Testing whether energies add for a sech-type well on the line

A particle on the line has H = −d²/dx² + V with V = −60 sech²x − 6 sech⁴x (ħ²/2m = 1). E₀ is its lowest energy. The ground state has no node, so work among even states. Put y = sech²x ∈ (0, 1], so that y′ = −2y tanh x, tanh²x = 1 − y and V = −60y − 6y². Let e₁ and e₂ be the corresponding energies with V replaced by V₁ = −60y and by V₂ = −6y². Prove or refute the claim E₀ ≥ e₁ + e₂.

Bounds are rounded outwards (lower ones down, upper ones up). Percentages and bounds on e₁ + e₂ come from the rounded numbers as printed.

Adding the two Hamiltonians counts the kinetic energy twice, so the claim is not automatic. For real W(x), integrating ‖ψ′ + Wψ‖² by parts gives H = A†A + U, with A = d/dx + W and U = V + W′ − W². As A†A ≥ 0, H ≥ inf U, and a number lies under U if the difference can be written with no negative term.

For V₁. With W = a tanh x, U = −a² + (a² + a − 60)y, and inf U is largest near a = 7.26. For W = (29/4) tanh x,
  W′ = 29y/4 and W² = 841/16 − 841y/16
  U = −841/16 − 3y/16
  U + 211/4 = 3/16 − 3y/16 = (3/16)(1 − y) ≥ 0
so e₁ ≥ −211/4 = −52.75.

For V₂. With W = ay tanh x, U = −2ay + (−a² + 3a − 6)y² + a²y³, and inf U is largest near a = 2.38. For W = (5y/2) tanh x,
  W′ = 15y²/2 − 5y and W² = 25y²/4 − 25y³/4
  U = −5y − 19y²/4 + 25y³/4
  U + 31/8 = 31/8 − 5y − 19y²/4 + 25y³/4 = (25/4)y(y − 4/5)² + (21/4)(y − 6/7)² + 1/56 ≥ 0
so e₂ ≥ −31/8 > −3.88.

For V. The state ψ = (sech x)^a has ⟨yⁿ⁺¹⟩/⟨yⁿ⟩ = 2(a + n)/(2a + 2n + 1), and kinetic energy a²/(2a + 1). So ⟨H⟩ = a²/(2a + 1) − 120a/(2a + 1) − 24a(a + 1)/((2a + 1)(2a + 3)), which has a minimum near a = 7.89, and a = 8 gives E₀ ≤ 64/17 − 960/17 − 1728/323 = −18752/323 < −58.05.

So E₀ ≤ −58.05 < −56.63 ≤ e₁ + e₂, and the claim is false. Numerically (uncertified) e₁ ≈ −52.738, e₂ ≈ −3.342 and E₀ ≈ −58.056, so the sum is off by 25% of the zero-point energy (7.94).